Free energy of the Ising ferromagnet on the dual bow-tie lattice

The infinite dual bow-tie lattice has sites A, B and C in each cell (x,y). The bonds are A–B, A–B(1,0), A–C(0,−1), B–C, B–C(−1,0) and their translates, where a bare letter means cell 0. Each site has a spin + or −, and δᵢⱼ is 1 for equal spins and 0 otherwise. The Boltzmann weight has a factor (5/2)^δᵢⱼ for each bond. Up to a shift of the energy's zero, that is H = −ΣJσᵢσⱼ with βJ = 0.458. Z sums these weights on a box of N sites with free boundaries. Bound p = lim (ln Z)/N, which is −βf per site.

Bounds are rounded outwards (lower ones down, upper ones up). Gaps and percentages come from the printed numbers.

Give the states +, − independent probabilities (11/12, 1/12) on A and C; (19/20, 1/20) on B. By Gibbs–Bogoliubov, p is at least any state's entropy plus its mean log weight, here 0.2574 + 1.4491 ln(5/2), so p ≥ 1.5851.

Order the sites by y, then x, then letter, and write the weight as a product of one factor W per site, which depends on that site and on a few earlier ones, its shield. Summing over the last site turns its W into a number R(shield), and so on backwards, so each site multiplies Z by between min R and max R. Moving a positive factor from some sites in one W to their translates in another leaves p unchanged, and can make R more even. Each site is numbered 0, and its shield 1, 2, … is the first k of its list, but always includes those before the semicolon, with which it interacts.
A: C(0,−1); C(−1,0), A(−1,0), C(1,−1), C(2,−1), C(3,−1), C(−2,0), C(4,−1), C(−3,0), C(5,−1), C(−4,0)
B: A, C(−1,0), A(−1,0); C(1,−1), C(2,−1), C(−2,0), C(3,−1), C(−3,0), C(4,−1), C(−4,0), C(5,−1)
C: B; A, C(1,−1), C(−1,0), C(2,−1), C(−2,0), C(3,−1), C(−3,0), C(4,−1), C(−4,0), C(5,−1)
Shield states are listed up to reversing all spins.

With nothing moved, only the sites that interact with site 0 matter.
A: W = (5/2)^δ₀₁, and R = 5/2 + 1 = 7/2 always.
B: W = (5/2)^(δ₀₁ + δ₀₂ + δ₀₃), so R(+++) = 125/8 + 1 = 133/8, R(++−) = R(+−+) = R(+−−) = 25/4 + 5/2 = 35/4.
C: W = (5/2)^δ₀₁, and R = 5/2 + 1 = 7/2 always.
Hence 7/2 × 35/4 × 7/2 ≤ e^(3p) ≤ 7/2 × 133/8 × 7/2, and 1.558 ≤ p ≤ 1.773.

At k = 2, move factors from 1,2 of B to 0,2 of A; 2,3 of B to 0,2 of C and 1,2 of C to 0,1 of B.
A: W = (5/2)^δ₀₁ · (10/7)^δ₀₂, so R(++) = 25/7 + 1 = 32/7, R(+−) = 5/2 + 10/7 = 55/14.
B: W = (5/2)^(δ₀₁ + δ₀₂ + δ₀₃) · (7/10)^δ₁₂ · (3/4)^δ₂₃ · (8/7)^δ₀₁, so R(+++) = 75/8 + 21/40 = 99/10, R(++−) = 5 + 7/4 = 27/4, R(+−+) = 50/7 + 5/2 = 135/14, R(+−−) = 15/7 + 75/16 = 765/112.
C: W = (5/2)^δ₀₁ · (4/3)^δ₀₂ · (7/8)^δ₁₂, so R(++) = 35/12 + 7/8 = 91/24, R(+−) = 5/2 + 4/3 = 23/6.
Hence 55/14 × 27/4 × 91/24 ≤ e^(3p) ≤ 32/7 × 99/10 × 23/6, and 1.536 ≤ p ≤ 1.719.

At k = 3, move factors from 1,2 of A to 3,0 of C; 2,3 of A to 0,2 of C; 1,2 of B to 0,2 of A; 1,3 of B to 0,3 of A; 2,3 of B to 0,2 of C and 1,2 of C to 0,1 of B.
A: W = (5/2)^δ₀₁ · (25/29)^δ₁₂ · (18/19)^δ₂₃ · (23/16)^(δ₀₂ + δ₀₃), so R(+++) = 4.219 + 0.817 = 5.036, R(++−) = 3.098 + 1.239 = 4.337, R(+−+) = 3.5938 + 1.4375 ≈ 5.031, R(+−−) = 2.368 + 1.958 = 4.326.
B: W = (5/2)^(δ₀₁ + δ₀₂ + δ₀₃) · (16/23)^(δ₁₂ + δ₁₃) · (14/19)^δ₂₃ · (33/29)^δ₀₁, so R(+++) = 6.340 + 0.357 = 6.697, R(++−) = R(+−+) = 4.948 + 1.739 = 6.687, R(+−−) = 2.096 + 4.605 = 6.701.
C: W = (5/2)^δ₀₁ · (29/25)^δ₀₃ · (19/18)^δ₀₂ · (19/14)^δ₀₂ · (29/33)^δ₁₂, so R(+++) = 3.651 + 0.879 = 4.530, R(++−) = 3.1472 + 1.0194 ≈ 4.167, R(+−+) = 2.900 + 1.433 = 4.333, R(+−−) = 2.500 + 1.662 = 4.162.
Hence, rounding outwards, 4.326 × 6.686 × 4.161 ≤ e^(3p) ≤ 5.036 × 6.702 × 4.530, and 1.596 ≤ p ≤ 1.677.

At k = 4, move factors from 1,3 of A to 4,0 of A; 1,2 of A to 3,0 of C; 2,3 of A to 0,2 of C; 1,2 of B to 0,2 of A; 1,3 of B to 0,3 of A; 2,3 of B to 0,2 of C and 1,2 of C to 0,1 of B.
A: W = (5/2)^δ₀₁ · (8/7)^(δ₀₄ − δ₁₂ − δ₁₃) · (17/18)^δ₂₃ · (13/9)^(δ₀₂ + δ₀₃), so R(++++) = 4.3105 + 0.7231 ≈ 5.034, R(+++−) = 3.772 + 0.826 = 4.598, R(++−+) = R(+−++) = 3.611 + 1.264 = 4.875, R(++−−) = R(+−+−) = 3.160 + 1.444 = 4.604, R(+−−+) = 2.698 + 1.971 = 4.669, R(+−−−) = 2.361 + 2.252 = 4.613.
B: W = (5/2)^(δ₀₁ + δ₀₂ + δ₀₃) · (9/13)^(δ₁₂ + δ₁₃) · (11/15)^δ₂₃ · (8/7)^δ₀₁, so R(++++) = R(+++−) = 6.2764 + 0.3515 ≈ 6.628, R(+−−+) = R(+−−−) = 2.0952 + 4.5833 ≈ 6.679, and otherwise R = 6.676.
C: W = (5/2)^δ₀₁ · (8/7)^(δ₀₃ − δ₁₂) · (18/17)^δ₀₂ · (15/11)^δ₀₂, so R(++++) = R(+++−) = 3.610 + 0.875 = 4.485, R(++−+) = R(++−−) = 3.158 + 1 = 4.158, R(+−++) = R(+−+−) = 2.857 + 1.444 = 4.301, R(+−−+) = R(+−−−) = 2.500 + 1.650 = 4.150.
Hence, rounding outwards, 4.598 × 6.627 × 4.150 ≤ e^(3p) ≤ 5.034 × 6.679 × 4.485, and 1.613 ≤ p ≤ 1.672.

Next, arbitrary moved factors are optimized for each side separately, the lower one by a local search. The upper bound is then the Markov entropy decomposition, which replaces the entropy per site by that of a site given its shield. Gaps are relative to Δ = p − 1.4567, the gain over uniformly random states, which is 0.184 at the midpoint of the best bounds.
k | shield states | p ≥ | p ≤ | gap/Δ | time
1 | 6 | 1.604 | 1.773 | 92% | 0.1 s
2 | 8 | 1.612 | 1.712 | 54% | 0.1 s
3 | 12 | 1.622 | 1.672 | 27% | 0.1 s
4 | 24 | 1.629 | 1.653 | 13% | 0.2 s
5 | 48 | 1.634 | 1.647 | 7.1% | 0.2 s
7 | 192 | 1.6386 | 1.6434 | 2.6% | 0.5 s
9 | 768 | 1.6400 | 1.6421 | 1.1% | 5 s
11 | 3,072 | 1.64062 | 1.64156 | 0.51% | 27 s

The Bethe approximation, 1.6259, lies 8.0% of Δ below the best lower bound. At k = 7, the upper bound is 1.773 with nothing moved, no better with one-site factors, 1.6449 with pairs, no better with triples and 1.6434 with four-site factors, as with all factors.

The local distribution that attains the k = 11 upper bound has, uncertified, ⟨δᵢⱼ⟩ = 0.761, against 0.869 in the product state. With the weight (5/2)^(δᵢⱼ) changed to w^(δᵢⱼ), w = 50/21 gives p ≤ 1.58050 and w = 21/8 gives p ≤ 1.70428. As p is convex in ln w, with slope (5/3)⟨δᵢⱼ⟩, chords to p ≥ 1.64062 prove 0.739 ≤ ⟨δᵢⱼ⟩ ≤ 0.783, averaged over bonds. For the entropy s = p − (5/3)⟨δᵢⱼ⟩ ln(5/2) that means 0.444 ≤ s ≤ 0.513, out of ln 2 = 0.693.